Casimir bounds for spins 2 on a supertetrahedron

All 10 sites have spin s = 2. H = Σ J Sᵢ·Sⱼ over 24 bonds:
J = 2 on 5–6, 5–7, 5–8, 5–9, 6–7, 6–8, 6–10, 7–9, 7–10, 8–9, 8–10, 9–10
J = −1 on 1–5, 1–6, 1–7, 2–5, 2–8, 2–9, 3–6, 3–8, 3–10, 4–7, 4–9, 4–10
Bound E₀, the lowest of its 9,765,625 energies, by splitting H into solvable pieces.

Bounds are rounded outwards (lower ones down, upper ones up). Gaps, the slack and its shares come from the printed numbers.

If H is a sum of pieces, E₀ is at least the sum of their lowest eigenvalues. S(A) sums the spins on the sites A, so S(A)² = Σ s(s+1) + 2Σ Sᵢ·Sⱼ. Two such spins of sizes a and b, coupled to c (written a ⊗ b → c), have S(A)·S(B) = [c(c+1) − a(a+1) − b(b+1)]/2. Images are under the 24 symmetries generated by (3 4)(6 7)(8 9), (2 3)(5 6)(9 10) and (1 2)(6 8)(7 9).

Minimizing each bond, E₀ ≥ −12×2×2 − 12×2×2×(2 + 1) = −192. That would need S₅·S(6,7,8,9) = −4×6 = −24, below its minimum −18.

A star is a site with some of its neighbours. A linear program shares the couplings among stars:
  S₅·S(6,7,8,9) ≥ −2×(8 + 1) = −18 [6 images]
  −S₁·S₅ ≥ −2×2 = −4; likewise S₁·S₆, S₁·S₇, S₂·S₅, S₂·S₈, S₂·S₉, S₃·S₆, S₃·S₈, S₃·S₁₀, S₄·S₇, S₄·S₉ and S₄·S₁₀
Pairs in several pieces get their full J: 2×1 = 2 on 5–6 (and pairs equivalent by symmetry). So E₀ ≥ −6×18 − 12×4 = −156. No weights do better: ⟨Sᵢ·Sⱼ⟩ = 4 on 1–5, 1–6, 1–7, 2–5, 2–8, 2–9, 3–6, 3–8, 3–10, 4–7, 4–9, 4–10; −4.5 on 5–6, 5–7, 5–8, 5–9, 6–7, 6–8, 6–10, 7–9, 7–10, 8–9, 8–10, 9–10 obeys all such inequalities at this energy. But it makes S(5,6,7)² = 18 + 2×(−3×4.5) = −9, below its minimum 0.

Adding triangles and tetrahedra:
  S(5,6,8)² ≥ 0; likewise S(5,7,9)², S(6,7,10)² and S(8,9,10)²
  −S₁·S₅ ≥ −2×2 = −4; likewise S₁·S₆, S₁·S₇, S₂·S₅, S₂·S₈, S₂·S₉, S₃·S₆, S₃·S₈, S₃·S₁₀, S₄·S₇, S₄·S₉ and S₄·S₁₀
Subtract the squares' s(s+1) terms, 12×6 = 72. So E₀ ≥ −12×4 − 72 = −120. Bicliques such as S(5,10)·S(6,7,8,9) gain nothing.

S(A)², S(B)² and S(A)·S(B) commute, so mixed pieces are solvable too, bonded or not:
  0.35 S₅·S(6,7,8,9) + 0.075 S(6,7,8,9)² is least at 2 ⊗ 4 → 2: 0.35×(−10) + 0.075×20 = −2 [6 images]
  −S₁·S(5,6,7) + 0.5 S(5,6,7)² is least at 2 ⊗ 2 → 4: −4 + 0.5×6 = −1 [4 images]
  −0.6 S₅·S₁₀ ≥ −0.6×2×2 = −2.4; likewise S₆·S₉ and S₇·S₈
Pairs in several pieces get their full J: 1 + 2×0.35 + 2×0.15 = 2 on 5–6; 4×0.15 − 0.6 = 0 on 5–10 (and pairs equivalent by symmetry). Subtract the squares' s(s+1) terms, 7.8×6 = 46.8. So E₀ ≥ −6×2 − 4×1 − 3×2.4 − 46.8 = −70.

Any state's mean energy bounds E₀ from above. A collinear state with 7, 8 down frustrates 1–7, 2–8, 3–8, 4–7, 5–6, 5–9, 6–10, 9–10 and gives −8×8 − 8×4 + 4×4 + 4×8 = −48. In a coupled state Sᵢ acts as gᵢS(A) (projection theorem), with g = 1 at first. Joining A to B adds the energy K times the product S(A)·S(B), where K = Σ J gᵢgⱼ over the bonds between them:
  Align S(1,2,3,4) to 8: g = 1/4.
  Align S(5,10) to 4: g = 1/2.
  Align S(6,9) to 4: g = 1/2.
  Align S(7,8) to 4: g = 1/2.
  S(6,9) with S(7,8), 4 ⊗ 4 → 2: product (6 − 20 − 20)/2 = −17, K = 4×2×(1/2)×(1/2) = 2, energy −34; g scales by 1/2 and 1/2.
  S(5,10) with S(6,7,8,9), 4 ⊗ 2 → 2: product (6 − 20 − 6)/2 = −10, K = 8×2×(1/4)×(1/2) = 2, energy −20; g scales by (20 − 10)/6 = 5/3 and −2/3.
  S(1,2,3,4) with S(5…10), 8 ⊗ 2 → 10: product (110 − 72 − 6)/2 = 16, K = −4×1×(1/4)×(5/6) − 8×1×(−1/6)×(1/4) = −0.5, energy −8.
So E₀ ≤ −34 − 20 − 8 = −62, with S = 10.

method | certified E₀ | relative gap to −63.029
24 bonds | ≥ −192.000 | 205%
+ 358 stars | ≥ −156.000 | 148%
+ 24 triangles and tetrahedra | ≥ −120.000 | 90%
+ 66 bicliques | ≥ −120.000 | 90%
13 pieces as above | ≥ −70.000 | 11%
SDP, ⟨O†O⟩ ≥ 0 for O linear in the spins (5 moments, <0.1 s) | ≥ −78.001 | 24%
SDP, O quadratic (69 moments, <0.1 s) | ≥ −65.241 | 3.5%
collinear | ≤ −48.000 | 24%
coupled | ≤ −62.000 | 1.6%
matrix-product state (80 multiplets kept, S = 2, 7 s) | ≤ −63.029 | 0

Uncertified ⟨Sᵢ·Sⱼ⟩, averaged over images, in the matrix-product state (coupled state in brackets): 0.53 (0.67) on 1–5, −2.36 (−2.25) on 5–6. The last split's slack, −63.029 + 70 = 6.971, divides among its pieces by how far their means in that state (from unrounded correlations) exceed their minima:
piece | mean | minimum | share with images
−S₁·S(5,6,7) + 0.5 S(5,6,7)² | 0.324 | −1 | 76%
0.35 S₅·S(6,7,8,9) + 0.075 S(6,7,8,9)² | −1.845 | −2 | 13%
−0.6 S₅·S₁₀ | −2.15 | −2.4 | 11%